Building Bazley's bound for ¹A₁, ³B₂ and ¹B₂ in two electrons on charges 1, 3/2 and 1 (isosceles triangle with apex angle 120°, R = 2.5 bohr)

Two electrons move in the continuum around fixed point charges: X(1) and X(3) are each a distance R from X(2), at an angle of 120°, where R = 2.5. In atomic units Ĥ = h₁ + h₂ + 1/r₁₂, with h = −∇²/2 − 1/r_X(1) − (3/2)/r_X(2) − 1/r_X(3). Energies omit the Coulomb energy among the centres, 2·(3/2)/2.5 + 1/4.33 ≈ 1.431. The point group is C2v, with X(1) at (0, 2.17, −0.54), X(2) at (0, 0, 0.71) and X(3) at (0, −2.17, −0.54). In each of the sectors ¹A₁ (totally symmetric), ³B₂ (transforming like y) and ¹B₂, the levels are E₀ ≤ E₁ ≤ …, with each multiplet counted once. Which configurations carry the lower bound on E₀?

Bounds are rounded outwards (lower ones down, upper ones up). Gaps and percentages come from the printed numbers.

The states of h below −0.313 are counted by the eigenvalues above 1 of its Birman–Schwinger kernel. Expanding that in 1518 Sturmians, with a bound on the rest, shows that eigenvalue number 29 is at most 0.975, so there are only 28: 12×a₁ + 7×b₂ + 6×b₁ + 3×a₂. Gaussian orbitals |i⟩ approximate those, and 2×b₁ + 3×a₁ + 2×b₂ + a₂ more, marked °, allow for correlation. Bounds on their residuals prove h ≥ Σ eᵢ|i⟩⟨i| − 0.313(1 − P), where P projects on all 36. These are the main ones used below, with their radius about the centre of charge, their mean inverse distance from each kind of centre (which shows where they sit) and their e:

orbital | √⟨r²⟩ | ⟨1/r_X(1)⟩ | ⟨1/r_X(2)⟩ | e
1a₁ | 1.33 | 0.42 | 1.46 | −1.9436
1b₂ | 2.43 | 0.67 | 0.45 | −1.3048
2a₁ | 2.45 | 0.63 | 0.58 | −1.2248
3a₁ | 2.9 | 0.37 | 0.47 | −0.8591
4a₁ | 3.5 | 0.33 | 0.37 | −0.7064
2b₂ | 3.3 | 0.37 | 0.41 | −0.6939
3b₂ | 4.8 | 0.29 | 0.28 | −0.5764
7b₂ | 8.1 | 0.17 | 0.17 | −0.3336
8b₂° | 4.1 | 0.55 | 0.53 | −0.1835
15a₁° | 3.8 | 0.49 | 1.20 | −0.0816

Without repulsion a configuration has its bare energy, the sum of its e. A state with an electron outside P is only known to lie above −1.9436 − 0.313 = −2.2566, a ceiling on every bound from these orbitals. Bazley's projection restores part of the repulsion: by Cauchy–Schwarz, 1/r₁₂ is at least the operator that is (Q r₁₂ Q)⁻¹ on a set Q of configurations and 0 elsewhere, so that replacement lowers every level. A bound is set either by an eigenvalue of the matrix inside Q or by something left outside. Q starts from the lowest configuration. Each later step adds the lowest one outside if that holds the bound down, and otherwise the one that gains most at that step. The first few give a certificate: with their bare energies D on a diagonal and a rounded matrix M ≥ Q r₁₂ Q, completing squares in D + M⁻¹ − x leaves as many negative ones as there are eigenvalues below x. That is done with the exact M⁻¹ and shown rounded, without terms under 0.0005, and rounding M and x can leave it a little below the table's row for the same configurations. The conclusions use each table's last row, and not these short certificates.

¹A₁ has 15·16/2 (a₁⊗a₁) + 9·10/2 (b₂⊗b₂) + 8·9/2 (b₁⊗b₁) + 4·5/2 (a₂⊗a₂) = 211 configurations. From above, 256 correlated Gaussians give −3.1423, which leaves 0.7449 to recover from bare (1a₁)².

added to Q | its bare energy | bound set by | E₀ ≥ | recovered
(1a₁)² | −1.9436 − 1.9436 = −3.8872 | Q's matrix | −3.2279 | 88.5%
1a₁ 2a₁ | −1.9436 − 1.2248 = −3.1684 | Q's matrix | −3.2234 | 89.1%
1a₁ 4a₁ | −1.9436 − 0.7064 = −2.6500 | Q's matrix | −3.2194 | 89.6%
1a₁ 15a₁° | −1.9436 − 0.0816 = −2.0252 | Q's matrix | −3.2151 | 90.2%
1a₁ 3a₁ | −1.9436 − 0.8591 = −2.8027 | Q's matrix | −3.2111 | 90.8%
(1b₂)² | −1.3048 − 1.3048 = −2.6096 | Q's matrix | −3.2087 | 91.1%
(2a₁)² | −1.2248 − 1.2248 = −2.4496 | Q's matrix | −3.2062 | 91.4%
all 211 |  | Q's matrix | −3.1751 | 95.6%

For the first three, with x = −3.221:

rows of M | rows of M⁻¹, to four decimals | diagonal of D + M⁻¹ − x
1.518  −0.462  −0.227 | 0.7036  0.1260  0.0434 | 0.0374
−0.462  2.557  0.064 | 0.1260  0.4138  0.0006 | 0.4664
−0.227  0.064  3.494 | 0.0434  0.0006  0.2890 | 0.8600

The quadratic form is about 0.860(v₃ + 0.050v₁ + 0.001v₂)² + 0.466(v₂ + 0.270v₁)² + 0.0012v₁². Outside Q nothing is below 1a₁ 3a₁ at −2.8027, so E₀ ≥ −3.221, against the table's −3.2194.

³B₂ has 15·9 (a₁⊗b₂) + 8·4 (b₁⊗a₂) = 167 configurations. From above, 256 correlated Gaussians give −2.8650, which leaves 0.3834 to recover from bare 1a₁ 1b₂.

added to Q | its bare energy | bound set by | E₀ ≥ | recovered
1a₁ 1b₂ | −1.9436 − 1.3048 = −3.2484 | Q's matrix | −2.8950 | 92.2%
1a₁ 3b₂ | −1.9436 − 0.5764 = −2.5200 | Q's matrix | −2.8912 | 93.2%
1b₂ 2a₁ | −1.3048 − 1.2248 = −2.5296 | Q's matrix | −2.8878 | 94.1%
1b₂ 3a₁ | −1.3048 − 0.8591 = −2.1639 | Q's matrix | −2.8850 | 94.8%
2a₁ 2b₂ | −1.2248 − 0.6939 = −1.9187 | Q's matrix | −2.8834 | 95.2%
1a₁ 2b₂ | −1.9436 − 0.6939 = −2.6375 | Q's matrix | −2.8824 | 95.5%
1a₁ 7b₂ | −1.9436 − 0.3336 = −2.2772 | Q's matrix | −2.8815 | 95.7%
all 167 |  | Q's matrix | −2.8722 | 98.1%

For the first three, with x = −2.89:

rows of M | rows of M⁻¹, to four decimals | diagonal of D + M⁻¹ − x
2.84  −0.47  −0.43 | 0.3640  0.0363  0.0387 | 0.0056
−0.47  4.66  0.05 | 0.0363  0.2182  0.0012 | 0.5882
−0.43  0.05  4.00 | 0.0387  0.0012  0.2541 | 0.6145

The quadratic form is about 0.615(v₃ + 0.063v₁ + 0.002v₂)² + 0.588(v₂ + 0.062v₁)² + 0.0009v₁². Outside Q nothing is below 1a₁ 2b₂ at −2.6375, so E₀ ≥ −2.89, against the table's −2.8878.

¹B₂ has 15·9 (a₁⊗b₂) + 8·4 (b₁⊗a₂) = 167 configurations. From above, 256 correlated Gaussians give −2.8033, which leaves 0.4451 to recover from bare 1a₁ 1b₂.

added to Q | its bare energy | bound set by | E₀ ≥ | recovered
1a₁ 1b₂ | −1.9436 − 1.3048 = −3.2484 | Q's matrix | −2.8449 | 90.7%
1a₁ 3b₂ | −1.9436 − 0.5764 = −2.5200 | Q's matrix | −2.8382 | 92.2%
1b₂ 2a₁ | −1.3048 − 1.2248 = −2.5296 | Q's matrix | −2.8347 | 92.9%
1a₁ 2b₂ | −1.9436 − 0.6939 = −2.6375 | Q's matrix | −2.8321 | 93.5%
1a₁ 8b₂° | −1.9436 − 0.1835 = −2.1271 | Q's matrix | −2.8299 | 94.0%
1a₁ 7b₂ | −1.9436 − 0.3336 = −2.2772 | Q's matrix | −2.8271 | 94.7%
1b₂ 4a₁ | −1.3048 − 0.7064 = −2.0112 | Q's matrix | −2.8252 | 95.1%
all 167 |  | Q's matrix | −2.8167 | 97.0%

For the first three, with x = −2.838:

rows of M | rows of M⁻¹, to four decimals | diagonal of D + M⁻¹ − x
2.49  −0.56  −0.34 | 0.4217  0.0500  0.0651 | 0.0113
−0.56  4.62  0.08 | 0.0500  0.2225  −0.0004 | 0.5405
−0.34  0.08  2.14 | 0.0651  −0.0004  0.4777 | 0.7861

The quadratic form is about 0.786(v₃ + 0.083v₁)² + 0.541(v₂ + 0.093v₁)² + 0.0013v₁². Outside Q nothing is below 1a₁ 2b₂ at −2.6375, so E₀ ≥ −2.838, against the table's −2.8347.

Taking out of the full Q every configuration with an orbital of one symmetry lowers the bounds by:

orbitals | ¹A₁ | ³B₂ | ¹B₂
a₁ | 0.7121 (to bare (1a₁)²) | 0.3762 (to bare 1a₁ 1b₂) | 0.4317 (to bare 1a₁ 1b₂)
b₂ | 0.0094 | 0.3762 (to bare 1a₁ 1b₂) | 0.4317 (to bare 1a₁ 1b₂)
b₁ | 0.0074 | 0.0012 | 0.0025
a₂ | 0.0004 | 0.0012 | 0.0025

The full bounds took 18 s. In the vector that attains each (uncertified), the slack comes from the projected repulsion and from replacing h by e. Those two parts reach from the unrounded bound up to that vector's own true energy, and so need not add up to the gap to the Gaussians' upper bound. That gap is also given relative to the ionization energy (the ion's ground energy, from a separate trial function, less this level's upper bound: −1.942 + 3.142 = 1.200 for ¹A₁, −1.942 + 2.865 = 0.923 for ³B₂, −1.942 + 2.803 = 0.861 for ¹B₂).

sector | leading weights | true − projected repulsion | ⟨h₁ + h₂⟩ − bare | gap
¹A₁ | (1a₁)² 0.882, 1a₁ 2a₁ 0.094, 1a₁ 3a₁ 0.0074 | 0.6509 − 0.6107 = 0.0402 | 0.0038 | 0.0328 (2.7%)
³B₂ | 1a₁ 1b₂ 0.981, 1a₁ 3b₂ 0.0058, 1b₂ 2a₁ 0.0052 | 0.3671 − 0.3607 = 0.0064 | 0.0023 | 0.0072 (0.78%)
¹B₂ | 1a₁ 1b₂ 0.960, 1a₁ 3b₂ 0.014, 1a₁ 2b₂ 0.011 | 0.4172 − 0.4016 = 0.0156 | 0.0029 | 0.0134 (1.6%)